The best shape of cluster for the Emery model on the CuO₂ plane

Spin-½ holes move on an infinite two-dimensional lattice with sites A, B and C in each cell. A is copper, and the rest oxygen. Each cell's bonds, with the far end's cell offset in brackets, are of two types:
  α (Cu–O): A–B, A–C, B–A(1,0), C–A(0,1), with t = 1, V = 1
  β (O–O): B–C, B–C(1,0), C–B(0,1), B–C(1,−1), with t = 0.5, V = 0
Coordination numbers are 4 for A, and 6 for B and C.

  H = Σ_bonds [−t T_ij + V n_i n_j] + Σ_sites [U d_i + ε n_i],

with T_ij = Σ_σ (c†_iσ c_jσ + h.c.), n_i = n_i↑ + n_i↓ and d_i = n_i↑ n_i↓. Here U = 10, ε = 0 on A; U = 3, ε = 3 on B and C. There are n = 4/9 holes per site, or 4/3 per cell, and e is the ground-state energy per site.

Which of these clusters of six sites gives the highest lower bound on e? Sites are named by position, so B10 is site B of cell (1,0).
  (a) A01 B01 B02 C10 C11 C12
  (b) A00 B00 B01 C01 C10 C11
  (c) A01 B01 C10 B11 C11 C20
  (d) A01 B01 B02 C10 B11 C11
  (e) A00 B00 C00 A01 C01 B02
  (f) B00 B01 A10 B10 C10 B11
  (g) A00 B00 C00 A01 B01 C01
  (h) A01 B01 C01 C10 A11 C11
  (i) A01 B01 C10 A11 B11 C11

Bounds are rounded outwards (lower ones down, upper ones up). Gaps come from the printed numbers.

Averaging a ground state over the lattice's symmetries keeps its energy and gives equivalent terms equal means. The equivalent sites are B ~ C. So if a cluster operator h has the same total coefficient, for each type of term, as one cell of H − μ Σ n_i, then 3e − (4/3)μ = ⟨h⟩, which is at least the lowest level λ of h over all sectors of particle number and Sᶻ. Each bound has its own best μ, and a cluster's means refer to a mixture of the lowest states of h with the right density. A cell has four α bonds and four β bonds, so with the sites numbered as listed, equal weights are:
cluster | bonds | shape | weight of a bond (α, β) | of a site (A, B)
(a) | α 12, β 24 25 35 36 | tree | 4, 1 | 1, 2/5
(b) | α 12, β 25 34 35 36 | tree | 4, 1 | 1, 2/5
(c) | α 12, β 23 25 34 45 46 | 4-ring, two dangling sites | 4, 4/5 | 1, 2/5
(d) | α 12, β 24 26 36 45 56 | 4-ring, two dangling sites | 4, 4/5 | 1, 2/5
(e) | α 12 13 34 45, β 23 56 | triangle, three dangling sites | 1, 2 | 1/2, 1/2
(f) | α 13 34 35, β 15 25 45 56 | two triangles, two dangling sites | 4/3, 1 | 1, 2/5
(g) | α 12 13 34 45 46, β 23 35 56 | three triangles | 4/5, 4/3 | 1/2, 1/2
(h) | α 12 13 25 45 56, β 23 24 26 | three triangles | 4/5, 4/3 | 1/2, 1/2
(i) | α 12 24 34 45 46, β 23 26 35 56 | four triangles, one dangling site | 4/5, 1 | 1/2, 1/2

Upper bounds come from trial states. Uncorrelated sites, filled at random so as to minimize just the on-site terms, have energy 5/9. A Hartree–Fock state (local spins up to 0.36, a net spin of 0.11 per site) gives e ≤ −0.0660. Separate strips holding 13/16 of the bonds, in matrix-product states of bond dimension 120, give e ≤ −0.0633. A gap is the distance from a lower bound to −0.0660, relative to the energy 5/9 + 0.0660 ≈ 0.6216 gained over the uncorrelated sites.

Each bound is at its best μ. N lists the particle numbers in one optimal mixture, with uncertified probabilities.
cluster | equal weights | optimized weights | gap | N | seconds
(a) | −1.0316 | −0.7932 | 117% | 2 (0.713), 3 (0.244), 4 (0.042), others (0.001) | 0.8
(b) | −1.0101 | −0.8204 | 121% | 2 (0.69), 3 (0.29), 4 (0.01), others (0.01) | 0.5
(c) | −0.9971 | −0.7932 | 117% | 1 (0.006), 2 (0.681), 3 (0.298), 4 (0.009), 5 (0.005), others (0.001) | 0.5
(d) | −0.9926 | −0.7922 | 117% | 2 (0.685), 3 (0.315) | 0.6
(e) | −0.5927 | −0.5263 | 74% | 2 (0.359), 3 (0.615), 4 (0.026) | 0.5
(f) | −0.6357 | −0.5204 | 73% | 2 (0.74), 3 (0.26) | 0.5
(g) | −0.5381 | −0.4261 | 58% | 2 (0.33), 3 (0.67) | 0.5
(h) | −0.5219 | −0.4082 | 55% | 2 (0.339), 3 (0.656), 4 (0.005) | 0.5
(i) | −0.5272 | −0.3853 | 51% | 2 (0.41), 3 (0.52), 4 (0.07) | 0.4

Cluster (i) is best after optimization, while with equal weights (h) is best. Reweighting helps (a) most, by 0.2384.

The weights of (b), at μ = 0.43, round to
  h = −4 T_12 − 2 T_25 + 10 d_1 + 4.38 d_2 + 1.62 d_5 + 4 n_1 n_2 + 4.09 n_2 + 1.05 n_5 − 0.43 n_1.
With 0, 1, 2, … holes the lowest levels are about 0.00, −3.034, −3.035, −3.035, −3.035, −3.035, −3.035, −3.035, −3.035, −0.40, 4.35, 20.27, 41.42. The proved minimum gives e ≥ [−3.0351 + 0.43 × 4/3]/3 ≥ −0.8206. A separate certificate, not shown, has less rounded coefficients, and its own minimum over all particle numbers gives −0.8204.

The weights of (h), at μ = 2.26, round to
  h = −1.76 T_12 + 0.11 T_13 − 1.74 T_25 − 0.61(T_45 + T_56)/2 − 0.88 T_23 − 1.12(T_24 + T_26)/2 + 2.84 d_1 + 7.16 d_5 + 4.55 d_2 + 0.23 d_3 + 1.22(d_4 + d_6)/2 − 0.27 n_1 n_2 + 0.39 n_1 n_3 + 1.21 n_2 n_5 + 2.67(n_4 n_5 + n_5 n_6)/2 + 3.15 n_2 − 0.15 n_3 − 1.52(n_4 + n_6)/2 − 0.24 n_1 − 2.02 n_5.
The levels are about 0.00, −2.93, −4.241, −4.241, −4.236, −4.11, −3.98, −3.61, −2.29, 1.39, 6.69, 16.74, 30.44. The proved minimum gives e ≥ [−4.2414 + 2.26 × 4/3]/3 ≥ −0.4094. A separate certificate with less rounded coefficients gives −0.4082.

For (i), at μ = 2.36, h is the sum over rows of the coefficient times the average of the operators.
operators | equal share | mean at equal shares (uncertified) | optimized coefficient, rounded
T_ij on α bonds, total −4:
  T_12 | 1/5 | 0.64 | −1.88
  T_24 | 1/5 | 0.73 | −1.34
  T_34, T_46 | 2/5 | 0.86 | −0.15
  T_45 | 1/5 | 0.88 | −0.63
T_ij on β bonds, total −2:
  T_23, T_26 | 1/2 | 0.50 | −1.53
  T_35, T_56 | 1/2 | 0.61 | −0.47
d_i on A, total 10:
  d_1 | 1/2 | 0.002 | 2.53
  d_4 | 1/2 | 0.06 | 7.47
d_i on B and C, total 6:
  d_2 | 1/4 | 0.02 | 3.7
  d_3, d_6 | 1/2 | 0.01 | 1.88
  d_5 | 1/4 | 0.02 | 0.42
n_i n_j on α bonds, total 4:
  n_1 n_2 | 1/5 | 0.14 | −1.2
  n_2 n_4 | 1/5 | 0.13 | 1.31
  n_3 n_4, n_4 n_6 | 2/5 | 0.12 | 3.15
  n_4 n_5 | 1/5 | 0.13 | 0.74
n_i on B and C, total 1.28:
  n_2 | 1/4 | 0.29 | 3.21
  n_3, n_6 | 1/2 | 0.30 | −1.89
  n_5 | 1/4 | 0.32 | −0.04
n_i on A, total −2.36:
  n_1 | 1/2 | 0.79 | 0.45
  n_4 | 1/2 | 0.66 | −2.81
The levels are about 0.00, −3.34, −4.302, −4.303, −4.301, −4.18, −3.96, −3.37, −2.53, 0.98, 5.63, 14.52, 29.84. The proved minimum gives e ≥ [−4.3033 + 2.36 × 4/3]/3 ≥ −0.3856. A separate certificate with less rounded coefficients gives −0.3853. Equal weights let ⟨T_45⟩ exceed ⟨T_12⟩ by 0.24, and the optimum brings both to about 0.74.

The gap 0.3193 of (i) splits among the terms of H by the difference of their uncertified means:
term | coefficient per site | mean in the bound | in the best trial state | part of the gap
T_ij on α bonds | −4/3 | 0.7409 | 0.5589 | 0.243
T_ij on β bonds | −2/3 | 0.5290 | 0.3305 | 0.132
d_i on A | 10/3 | 0.0253 | 0.0382 | 0.043
d_i on B and C | 2 | 0.0162 | 0.0168 | 0.001
n_i n_j on α bonds | 4/3 | 0.1464 | 0.1638 | 0.023
n_i on B and C | 2 | 0.3217 | 0.2600 | −0.123

Two shapes can share H, each adding its own λ. Pairing (i) with (h) gives −0.3843, and pairing it with (a), (b), (c), (d), (e), (f) or (g) gains nothing at this precision.

Result: −0.3843 ≤ e ≤ −0.0660, a gap of 51%. The lower bound comes from pairing (i) with (h), by a separate certificate that is not shown.

With U and V set to zero, the optimized bounds become (a) −1.0464, (b) −1.0472, (c) −1.0446, (d) −1.0412, (e) −0.9225, (f) −1.0371, (g) −0.8557, (h) −0.8398 and (i) −0.8393, so the lead is unchanged.